Weighted clusters for the spin-1/2 Heisenberg model in a field on a bond-depleted simple cubic lattice, J = (0.5, 0.2, 1), h = 1.2

Spins 1/2 sit on an infinite simple cubic lattice with 1/6 of its bonds removed. Its 3D cell has eight sites (A1 to A8), and A3(0,0,−1) is A3 shifted by (0,0,−1) cells. Each cell's 20 bonds form three symmetry classes:
class 1, J₁ = 0.5: A1–A3, A1–A3(0,0,−1), A2–A5, A2–A5(0,0,−1), A4–A8, A4–A8(0,−1,0), A6–A7, A6–A7(0,1,0) (making chains)
class 2, J₂ = 0.2: A1–A2, A3–A5, A4–A7, A6–A8 (making dimers)
class 3, J₃ = 1: A1–A4, A1–A6(1,−1,0), A2–A7(1,0,0), A2–A8, A3–A7, A3–A8(1,−1,1), A4–A5(−1,0,−1), A5–A6 (making chains)
H = Σ J Sᵢ·Sⱼ − h Σ Sᶻᵢ counts each bond once, with h = 1.2 and ħ = 1. Bound the ground-state energy per site, e.

Bounds are rounded outwards (lower ones down, upper ones up). Unless stated otherwise, gaps and percentages come from the printed numbers.

Let c₁, c₂, c₃ be the means of ⟨S·S⟩ over each class and m that of ⟨Sᶻ⟩ over the sites. Then e = 0.5 c₁ + 0.1 c₂ + c₃ − 1.2 m. Let each bond take the field 0.375 |J| from each end. One bond splits by its total Sᶻ, with levels −0.375, 0.125, −0.0625, 0.3125 in class 1; −0.15, 0.05, −0.025, 0.125 in class 2; −0.75, 0.25, −0.125, 0.625 in class 3. Term by term, e ≥ −0.375 − (1/2) × 0.15 − 0.75 = −1.2000.

Any state bounds e from above. These repeat a unit along the given cell vectors, perhaps with commuting or disjoint gates on top, so that interval arithmetic can evaluate them on the infinite lattice.
optimized unit | repeated by | e ≤
eight unentangled spins | (1,0,0) (0,1,0) (0,0,1) | −0.5125 + 10⁻⁶
eight spins with 20 commuting gates exp(−iθSᶻSᶻ), one a bond, in local axes | (1,0,0) (0,1,0) (0,0,1) | −0.5970
one 16-site cluster | (1,0,0) (1,−1,2) (0,1,0) | −0.5855
one 16-site cluster joined by three 4-site gates | (1,0,0) (1,−1,2) (0,1,0) | −0.5975

For Anderson's cluster bound, spread one cell's total couplings, 4 for c₁, 0.8 for c₂, 8 for c₃ and −9.6 for m, over the matching terms in a cluster, to make an operator W. Averaged over its symmetry copies, ⟨W⟩ = 8e in the ground state, so e ≥ λ/8 for its lowest eigenvalue λ. The weights can be tuned, and other terms added with weights that cancel over equivalent places, since neither changes that average. These are six of 50 clusters tried with tuned weights, each the best trade-off of bound and simplicity in its size range, except III, picked as a weaker contrast:
I, A1 with its five neighbours: A1, A2, A3, A3(0,0,−1), A4, A6(1,−1,0)
II, A1 with its five neighbours and two further sites: A1, A2, A3, A3(0,0,−1), A4, A6(1,−1,0), A5(1,−1,0), A5(−1,0,−1)
III, a square with four of its twelve neighbours: A1, A2, A5, A3, A4, A6, A7, A8
IV, A1 with its five neighbours and four further sites: A1, A2, A3, A3(0,0,−1), A4, A6(1,−1,0), A7, A8(1,−1,0), A7(0,0,−1), A8(1,−1,1)
V, A1 with its five neighbours and six further sites: A1, A2, A3, A3(0,0,−1), A4, A6(1,−1,0), A5, A5(0,0,−1), A7, A8(1,−1,0), A5(1,−1,0), A5(−1,0,−1)
VI, A1 with its five neighbours and eight further sites: A1, A2, A3, A3(0,0,−1), A4, A6(1,−1,0), A5, A5(0,0,−1), A7, A8(1,−1,0), A8, A7(1,0,0), A5(1,−1,0), A5(−1,0,−1)

The table has certified lower bounds on e, with the number of free weights in brackets. The gap is from a row's best bound to the best trial state's energy, relative to that energy's magnitude, 0.5975.
cluster | sites | bonds by class | equal weights | tuned weights | added pair terms | added three-site terms | gap | seconds
I | 6 | 2+1+2 | −1.0040 | −0.6870 (3) | −0.6844 (5) | none free | 15% | 0.2
II | 8 | 2+1+4 | −0.8404 | −0.6714 (5) | −0.6655 (11) | −0.6644 (19) | 11% | 0.6
III | 8 | 4+4+4 | −0.7906 | none free | none free | none free | 32% | 0.2
IV | 10 | 2+3+6 | −0.8077 | −0.6708 (8) | −0.6615 (24) | −0.6582 (72) | 10% | 3
V | 12 | 4+5+6 | −0.8296 | −0.6651 (11) | −0.6484 (39) | −0.6426 (141) | 7.5% | 47
VI | 14 | 6+5+8 | −0.8116 | −0.6553 (14) | −0.6412 (66) | not run | 7.3% | 33
On VI, tuned weights close 73% of the gap from −0.8116 and added pair terms 6.6%. The 6 sites of I beat the 8 of III by 0.1062.

Number the sites of VI from 1 to 14. Each row's terms share its weight evenly.
for | terms | equal weight | mean in a ground state of that W | tuned weight
c₁ | 1–3, 1–4 | 4/3 | −0.213 | 2.44
c₁ | 2–7, 2–8 | 4/3 | −0.322 | 0.55
c₁ | 5–11, 6–12 | 4/3 | −0.277 | 1.01
c₂ | 1–2 | 0.16 | −0.168 | 0.8
c₂ | 3–7, 4–8 | 0.32 | −0.126 | −0.11
c₂ | 5–9, 6–10 | 0.32 | −0.123 | 0.11
c₃ | 1–5, 1–6 | 2 | −0.338 | 5.14
c₃ | 2–11, 2–12 | 2 | −0.406 | 1.14
c₃ | 3–9, 4–10 | 2 | −0.681 | 0.27
c₃ | 5–14, 6–13 | 2 | −0.541 | 1.45
m | 1 | −24/35 | 0.327 | −3.46
m | 2 | −24/35 | −0.300 | −0.88
m | 3, 4 | −48/35 | −0.159 | −0.73
m | 5, 6 | −48/35 | −0.241 | −3.08
m | 7, 8 | −48/35 | 0.465 | −0.08
m | 9, 10 | −48/35 | 0.187 | −0.11
m | 11, 12 | −48/35 | 0.399 | −0.71
m | 13, 14 | −48/35 | 0.336 | −0.55
Equal weights let m be −0.300 on site 2 but 0.465 on the equivalent site 7. Tuning gives these two terms the weights −0.88 and −0.040, and both means become 0.129 in a mixture of the tuned W's lowest states. For total Sᶻ = −1, 0, 1, 2, 3, W's lowest levels are −5.1466, −5.2163, −5.2431, −5.2414, −5.2076, and no other sector goes below the least of them. With these rounded weights, interval Cholesky factorization proves W ≥ −5.2431, so e ≥ −0.6554. The table's −0.6553 comes from a separate certificate, with the weights tuned to seven decimals.

That optimum still tells apart operators that the lattice makes equivalent. Added terms equalize the sets (a), (b) and (c) in turn, each the best of up to four tried, using ten of the 52 further free weights.
set | added terms | mean just before its turn | weight
(a) | SˣSˣ + SʸSʸ on 1–9, 1–10 | 0.157 | −0.88
(a) | SˣSˣ + SʸSʸ on 1–11, 1–12 | 0.163 | −0.37
(a) | SˣSˣ + SʸSʸ on 2–5, 2–6 | 0.161 | −0.47
(a) | SˣSˣ + SʸSʸ on 3–5, 4–6 | 0.192 | 0.92
(a) | SˣSˣ + SʸSʸ on 7–9, 8–10 | 0.235 | 0.15
(a) | SˣSˣ + SʸSʸ on 7–11, 8–12 | 0.215 | 0.35
(a) | SˣSˣ + SʸSʸ on 9–14, 10–13 | 0.221 | 0.3
(b) | SˣSˣ + SʸSʸ on 1–7, 1–8 | 0.138 | −0.61
(b) | SˣSˣ + SʸSʸ on 2–3, 2–4 | 0.166 | 0.29
(b) | SˣSˣ + SʸSʸ on 9–11, 10–12 | 0.195 | 0.32
(c) | SˣSˣ + SʸSʸ on 3–6, 4–5 | 0.180 | −0.38
(c) | SˣSˣ + SʸSʸ on 7–12, 8–11 | 0.197 | 0.03
(c) | SˣSˣ + SʸSʸ on 11–14, 12–13 | 0.232 | 0.35
The 18 earlier weights are now 2.72, 0.43, 0.85, 0.67, −0.08, 0.21, 5.73, 0.67, 0.14, 1.46, −3.92, −0.61, −0.74, −3.29, −0.07, −0.1, −0.38, −0.49. With this rounding, W ≥ −5.1801, so e ≥ −0.6476, a gain of 0.0078. With unrounded weights, the three steps bring 64.3%, 21.3% and 14.4% of the gain. The table's −0.6412 comes from a separate certificate, with all 66 free weights tuned to seven decimals.

The best lower bound is the table's entry for VI with added pair terms, whose certificate isn't printed. So −0.6412 ≤ e ≤ −0.5975, which is 0.0850 to 0.1287 below the unentangled state's −0.5125. Diagonalizing 16 sites with periods (1,0,0) (1,−1,1) (0,1,1) gives an uncertified −0.6296.
uncertified mean | optimum of cluster VI | best trial state | difference × coefficient in e
c₁ | −0.2476 | −0.1694 | 0.0391
c₂ | −0.1733 | −0.1536 | 0.0020
c₃ | −0.3465 | −0.3269 | 0.0196
m | 0.1279 | 0.1421 | −0.0170
The last column adds up to 0.0437, which is cluster VI's gap.

Retuning cluster V, without added terms, at other values of h gives these bounds, beside its uncertified means:
h | e ≥ | c₁ | c₂ | c₃ | m
0.45 | −0.6014 | −0.29 | −0.21 | −0.42 | 0.04
0.7 | −0.6154 | −0.29 | −0.20 | −0.40 | 0.07
0.95 | −0.6366 | −0.28 | −0.20 | −0.38 | 0.10
1.45 | −0.7014 | −0.26 | −0.17 | −0.32 | 0.16
1.7 | −0.7452 | −0.24 | −0.15 | −0.29 | 0.19
2.2 | −0.8575 | −0.18 | −0.10 | −0.20 | 0.26
Used as a trial state at another h, the original ground state has energy e + (−m)(h − 1.2), which can't be below that row's bound. Since e ≤ −0.5975, h = 2.2 gives m ≤ (−0.8575 + 0.5975)/(−1) ≤ 0.260 and h = 0.45 gives m ≥ (−0.6014 + 0.5975)/0.75 ≥ −0.006.